Casimir inequalities for the spin-(2, 1, 1) Heisenberg triangular tube

Each cell n ∈ ℤ has spins aₙ, bₙ and cₙ of lengths 2, 1 and 1 (ħ = 1), and

H = Σₙ [−4 (aₙ·aₙ₊₁ + bₙ·bₙ₊₁ + cₙ·cₙ₊₁) + 3 (aₙ·bₙ + bₙ·cₙ + aₙ·cₙ)].

Bound the ground-state energy per cell, e, in exact rationals by adding angular momenta.

Bounds and percentage ranges are rounded outwards (lower ends down, upper ends up). The gap and percentages come from the printed bounds.

Averaged over n, let x = ⟨aₙ·aₙ₊₁⟩, y = ⟨bₙ·bₙ₊₁ + cₙ·cₙ₊₁⟩/2, z = ⟨aₙ·bₙ + aₙ·cₙ⟩/2 and u = ⟨bₙ·cₙ⟩, so that e = −4x − 8y + 6z + 3u. A block here is two groups of spins, with one coupling inside each and one between them. The pairs in a group of total length A add up to [A(A + 1) − Σs(s + 1)]/2, and groups of lengths A ≥ B have a scalar product in [−B(A + 1), AB]. A block's lowest level, averaged over its images under the lattice's symmetries, is a linear inequality on the means, and a linear program combines these.

Single bonds give x ≤ 4, y ≤ 1, z ≥ −3 and u ≥ −2, so e ≥ −16 − 8 − 18 − 6 = −48.

Blocks of three spins:
- (a₁ + b₁ + c₁)² ≥ 0 puts its three pairs' sum at or above (0 − 6 − 2×2)/2, so 2z + u ≥ −5 (the last optimum had −8).
Then e = −4x − 8y + 3(2z + u) ≥ −16 − 8 − 15 = −39. An optimal point is x = 4, y = 1, z = −3, u = 1. Such blocks of four, five or six gain nothing in x, y, z and u alone.

All two-group blocks of up to six among seven consecutive spins (ordered a₁, b₁, c₁, a₂, …), with 10 unknowns, stay at −39.

From above, take products of blocks in which two groups at full length are coupled to their least total spin. The projection theorem gives the moments, and a bond between blocks has their product. Periods of 1, 2 and 3 cells were searched.
- Single spins, repeated every cell: point a₁ up and b₁, c₁ down. Then x = 4, y = 1, z = −2 and u = 1, so e ≤ −33.
- Pairs: nothing lower was found.
- Up to four spins: nothing lower was found.

Numerically, weighted clusters of 7 spins certify e ≥ −35.614 (0.3 s for the best cluster tried), and a matrix-product state of bond dimension 32 certifies e ≤ −34.783 (2 s). The gap between the rational bounds −39 and −33 is 6.00, about 17% of |e| ≈ 34.783. By the numerical bounds, the rational lower bound's own error is 56 to 71% of that gap.

The matrix-product state has x = 3.864, y = 0.966, z = −2.433 and u = 1.000 (uncertified). Its excess over −39 is the sum of each inequality's slack times its multiplier:

inequality | slack | multiplier | product
x ≤ 4 | 0.136 | 4 | 0.544
y ≤ 1 | 0.034 | 8 | 0.272
2z + u ≥ −5 | 1.134 | 3 | 3.402

These products, from the rounded means, add up to 4.218.